Five strictly correlated electrons in a dome-shaped dot with a power-law core

In the continuous plane, five electrons have a density ρ that is the sum of a part ∝ (1 + r²/4)⁻⁵, holding 1, and a part ∝ √(1 − r²/16) for r < 4, holding 4. Pairs at distance d repel with w = 1/d. V is the least mean repulsion of any plan, a joint distribution of the 5 positions with density ρ.

Bounds on V are rounded outwards (lower ones down, upper ones up), and percentages come from the printed numbers unless stated otherwise.

A first bound uses only ∫r²ρ = 1·(4/3) + 4·6.4 = 404/15. As Σ_{i<j} d² = 5Σ|r_i|² − |Σr_i|², the mean d² of the 10 pairs is at most (1/2)·(404/15) ≈ 13.5, and since w is falling and convex in d², V is at least 10 times w at that d²: V ≥ 2.72.

Upper bounds. The mean number N(r) within r is 1, 2, … at r = 1.03, 1.76, 2.45, 3.11. Cut ρ into 2000 thin annuli of equal weight, deal them into 400 equally likely configurations, optimize each one's angles and rotate it at random. Placing electrons at N(r) = t, 1 + t, 2 + t, … for 0 < t < 1 gives V ≤ 3.2768, the zigzag t, 2 − t, 2 + t, 4 − t, 4 + t gives 3.2324, and annealing the deal gives 3.2263 (4 s).

Lower bounds. Suppose w ≥ g = u(r) + u(r′) + Σ_{l≤L} K_l(r, r′) cos lθ at all radii and mutual angles θ, where each kernel K_l is positive semidefinite. Summed over all pairs and self-pairs, its term is a sum of squared multipole moments, which average at least those of ρ (zero for l > 0). So V ≥ 4∫ρu + ½∬ρρK₀ − ½Σ∫ρK_l(r, r). A semidefinite program finds g in 18 radial splines, and interval arithmetic checks it everywhere, lowering it slightly where needed. Gaps to the best plan are relative to its repulsion:
L | unknowns | V ≥ | gap | time | g at r = r′ = 2.1
0 | 171 | 2.6718 | 17% | 5 s | 0.238
1 | 342 | 3.1528 | 2.3% | 8 s | 0.330 + 0.116 cos θ
2 | 513 | 3.2153 | 0.34% | 9 s | 0.373 + 0.171 cos θ + 0.036 cos 2θ
3 | 684 | 3.2155 | 0.33% | 11 s | 0.376 + 0.176 cos θ + 0.040 cos 2θ + 0.001 cos 3θ
4 | 855 | no gain | 0.33% | 11 s | 0.376 + 0.176 cos θ + 0.039 cos 2θ + 0.001 cos 3θ
Terms of g under 0.0005 in size are left out.

So 3.2155 ≤ V ≤ 3.2263. What follows is uncertified. In the best plan, multipole fluctuations account for 14% of the unrounded gap (l = 1) and 3% (l = 3). The rest is any other l, w − g on the plan's pairs, and discretization.

The bound's derivative approximates the Kantorovich potential v = δV/δρ; a trap −v would balance the repulsion. The last three columns are averages over the best plan, for an electron at r and for the count within r:
r | N(r) | ρ | v − v(3.7) | r² × outward force | distance to nearest neighbour | count's variance
0.39 | 0.20 | 0.38 | 1.08 | 0.03 | 2.1 | 0.16
0.74 | 0.61 | 0.28 | 0.998 | 0.15 | 2.0 | 0.24
1.1 | 1.10 | 0.20 | 0.875 | 0.49 | 2.0 | 0.09
1.4 | 1.51 | 0.16 | 0.756 | 0.82 | 2.0 | 0.25
1.8 | 2.06 | 0.12 | 0.594 | 1.30 | 2.1 | 0.32
2.1 | 2.48 | 0.11 | 0.477 | 1.64 | 2.4 | 0.31
2.4 | 2.92 | 0.099 | 0.368 | 1.97 | 2.5 | 0.07
2.7 | 3.38 | 0.090 | 0.269 | 2.28 | 2.6 | 0.31
3.1 | 3.98 | 0.076 | 0.150 | 2.67 | 2.8 | 0.46
3.4 | 4.41 | 0.063 | 0.0711 | 2.92 | 2.9 | 0.24
3.7 | 4.78 | 0.046 | 0 | 3.15 | 3.1 | 0.17

How closely the rounded series for g follow w at r = r′ = 2.1 (rounded and not yet lowered, they can slightly exceed it):
θ | w | L = 1 | L = 2 | L = 3
15° | 1.824 | 0.442 | 0.569 | 0.581
30° | 0.920 | 0.430 | 0.539 | 0.548
45° | 0.622 | 0.412 | 0.494 | 0.500
60° | 0.476 | 0.388 | 0.441 | 0.443
75° | 0.391 | 0.360 | 0.386 | 0.386
90° | 0.337 | 0.330 | 0.337 | 0.336
105° | 0.300 | 0.300 | 0.298 | 0.297
120° | 0.275 | 0.272 | 0.270 | 0.269
150° | 0.246 | 0.230 | 0.243 | 0.244
180° | 0.238 | 0.214 | 0.238 | 0.239

Each program's dual is a relaxed pair distribution. In any plan 5 + 2⟨Σ_{i<j} cos lθ⟩ is a mean square, but these distributions need to keep it nonnegative only for l ≤ L:
l | L = 1 | L = 2 | L = 3 | plan
1 | 0.4 | 0.4 | 0.5 | 0.6
2 | −8 | 0.6 | 0.7 | 0.6
3 | 13 | −2.6 | 0.5 | 1.4
4 | 10 | 16 | 14 | 14
5 | −1.7 | 1.4 | 2.7 | 3
6 | 6 | 6 | 6 | 2.6

Some of the plan's configurations, as radii and angles from the outermost, with their repulsion before rounding:
2.8 at 0°, 2.7 at 94°, 2.2 at 270°, 1.9 at 181°, 0.28 at 27°: repulsion 3.27
3.3 at 0°, 2.6 at 96°, 2.4 at 267°, 1.5 at 181°, 0.49 at 8°: repulsion 3.24
3.5 at 0°, 2.8 at 104°, 2.1 at 272°, 1.3 at 184°, 0.66 at 24°: repulsion 3.22
3.7 at 0°, 3.0 at 112°, 2.0 at 276°, 1.2 at 187°, 0.81 at 35°: repulsion 3.21
3.7 at 0°, 3.3 at 122°, 1.7 at 284°, 1.2 at 191°, 0.96 at 49°: repulsion 3.20